Two qubits with YY coupling, and one mode with bond coupling

With Pauli matrices X, Y, Z and an untruncated oscillator a, in units of a's quantum,
H = Z₁ + Z₂ − 0.5Y₁Y₂ + a†a + Y₁Y₂(a + a†).
Bound the ground energy E from below, by sums of squares and by constraints on the ground state's moments.

Bounds are rounded outwards (lower ones down, upper ones up). Gaps and percentages come from the printed numbers, unless stated otherwise.

H is real and commutes with Z₁Z₂ and the relabelling (2 → 1, 1 → 2). A Ritz state with up to 10 quanta gives E ≤ −2.38818741, which is S ≈ 0.327 below the uncoupled level at −2.0616. Dropping the square A†A with A = Y₁Y₂ + a leaves −1 + Z₁ + Z₂ − 0.5Y₁Y₂, so E ≥ −3.0616, a gap of 2.1 S.

Any other squares A†A may be dropped too, if what remains acts on the qubits alone. Letting A combine a, a† and qubit operators of the same symmetry gives −2.4222, closing 95% of that gap. Further terms in A, the best pair first, with the runners-up in brackets:
Y₁Y₂a and Y₁Y₂a†: −2.3993, 98% closed (in their place, the pair with X₁X₂a would reach about −2.3993 and that with (Z₁a + Z₂a) −2.4222).

Pruned and rounded, such a certificate is H = R + Σ Qᵢⱼvᵢ†vⱼ, with Q positive semidefinite and given by its lower triangle:
v = (1, i(X₁Y₂ + Y₁X₂), Y₁Y₂, a, a†, Y₁Y₂a, Y₁Y₂a†),
Q = [0.068; −0.073, 0.196; −0.149, 0.5, 1.321; 0.009, 0.173, 0.507, 0.414; −0.077, 0.173, 0.432, 0.112, 0.16; 0.029, 0.114, 0.373, 0.101, 0.101, 0.351; 0.032, −0.114, −0.305, −0.101, −0.101, −0.112, 0.075].
Expanding reproduces H's terms with oscillators, here up to adjoints and relabelling:
Y₁Y₂a: 0.029 + 0.032 + 0.507 + 0.432 = 1
a†a: 0.414 + 0.16 + 0.351 + 0.075 = 1
a: 0.009 − 0.077 + 0.373 − 0.305 = 0
Z₁a: 0.114 − 0.114 = 0
iX₁Y₂a: −0.173 + 0.173 = 0
a²: 0.112 − 0.112 = 0
Y₁Y₂a²: −0.101 + 0.101 = 0
Y₁Y₂a†a: 2·0.101 − 2·0.101 = 0
What remains is R = −2.016 − 0.392Z₁Z₂, whose lowest eigenvalue gives E ≥ −2.408. This short version closes 97% of the first gap.

Allowing every A that is linear in the oscillator is the same as minimizing ⟨H⟩ over moments of degree 2 with all ⟨A†A⟩ ≥ 0, and gives −2.3900. An eigenstate also has ⟨[H, O]⟩ = 0, which that optimum violates. Of the most violated cases, these four gain most, with shares from unrounded bounds:
[H, Y₁Y₂a²] = −2a − 2i(X₁Y₂a² + Y₁X₂a²) − 2Y₁Y₂a² has the mean 0.045. Imposed alone, it closes 7.0% of what is left.
[H, X₁X₂a²] = 2Z₁Z₂a − 2X₁X₂a² + 2i(X₁Y₂a² + Y₁X₂a²) has the mean −0.045. Imposed alone, it closes 7.0% of what is left.
[H, Z₁a] = iX₁Y₂ − Z₁a − iX₁Y₂a + 2i(X₁Y₂a² + X₁Y₂a†a) has the mean −0.020. Imposed alone, it closes 6.3% of what is left.
[H, X₁X₂a] = Z₁Z₂ − X₁X₂a + 2i(X₁Y₂a + Y₁X₂a) has the mean −0.0099. Imposed alone, it closes 1.9% of what is left.
A ground state has ⟨O†[H, O]⟩ ≥ 0 as well, since O cannot lower its energy. One case limits the fourth moment:
O = a²: ⟨2Y₁Y₂a†²a + 2a†²a²⟩ ≤ 0.

In the table O runs over the products whose commutator fits the degree, and ⟨Oᵢ†[H, Oⱼ]⟩ is a positive matrix.
constraints | moments | lower bound | gap/S | time
degree 2: squares | 21 | −2.3900 | 0.0055 | 10 ms
and [H, O] | 21 | −2.38876 | 0.0018 | 10 ms
and O†[H, O] | 21 | −2.38876 | 0.0018 | 40 ms
degree 4: squares alone | 50 | −2.3900 | 0.0055 | 40 ms
and O†[H, O] for O = a² | 50 | −2.38835 | 5.0e-4 | 30 ms
and [H, O] | 50 | −2.388258 | 2.2e-4 | 40 ms
and O†[H, O] | 50 | −2.38818750* | 2.8e-7 | 0.1 s
*Proved, but the solver was too inaccurate to tell whether these constraints give more.
Squares of degree 4 alone gain nothing, as their quartic terms cannot cancel. The solver's residuals are bounded with the ground state's ‖aᵏψ‖ ≤ 1, which follows from taking those powers for O. Maximizing ⟨H⟩ under the last row's constraints gives E ≤ −2.3881872 with no trial state.

With ⟨H⟩ held below the Ritz bound, the sixth row encloses these moments of the equal mixture of ground states:
moment | first row's optimum (uncertified) | proved
⟨Z₁⟩ | −0.784 | [−0.7848, −0.7846]
⟨Y₁Y₂⟩ | 0.510 | [0.5152, 0.5156]
⟨Y₁Y₂a⟩ | −0.450 | [−0.4459, −0.4456]
⟨a²⟩ | 0.450 | [0.4456, 0.4459]
⟨a†a⟩ | 0.332 | [0.3303, 0.3307]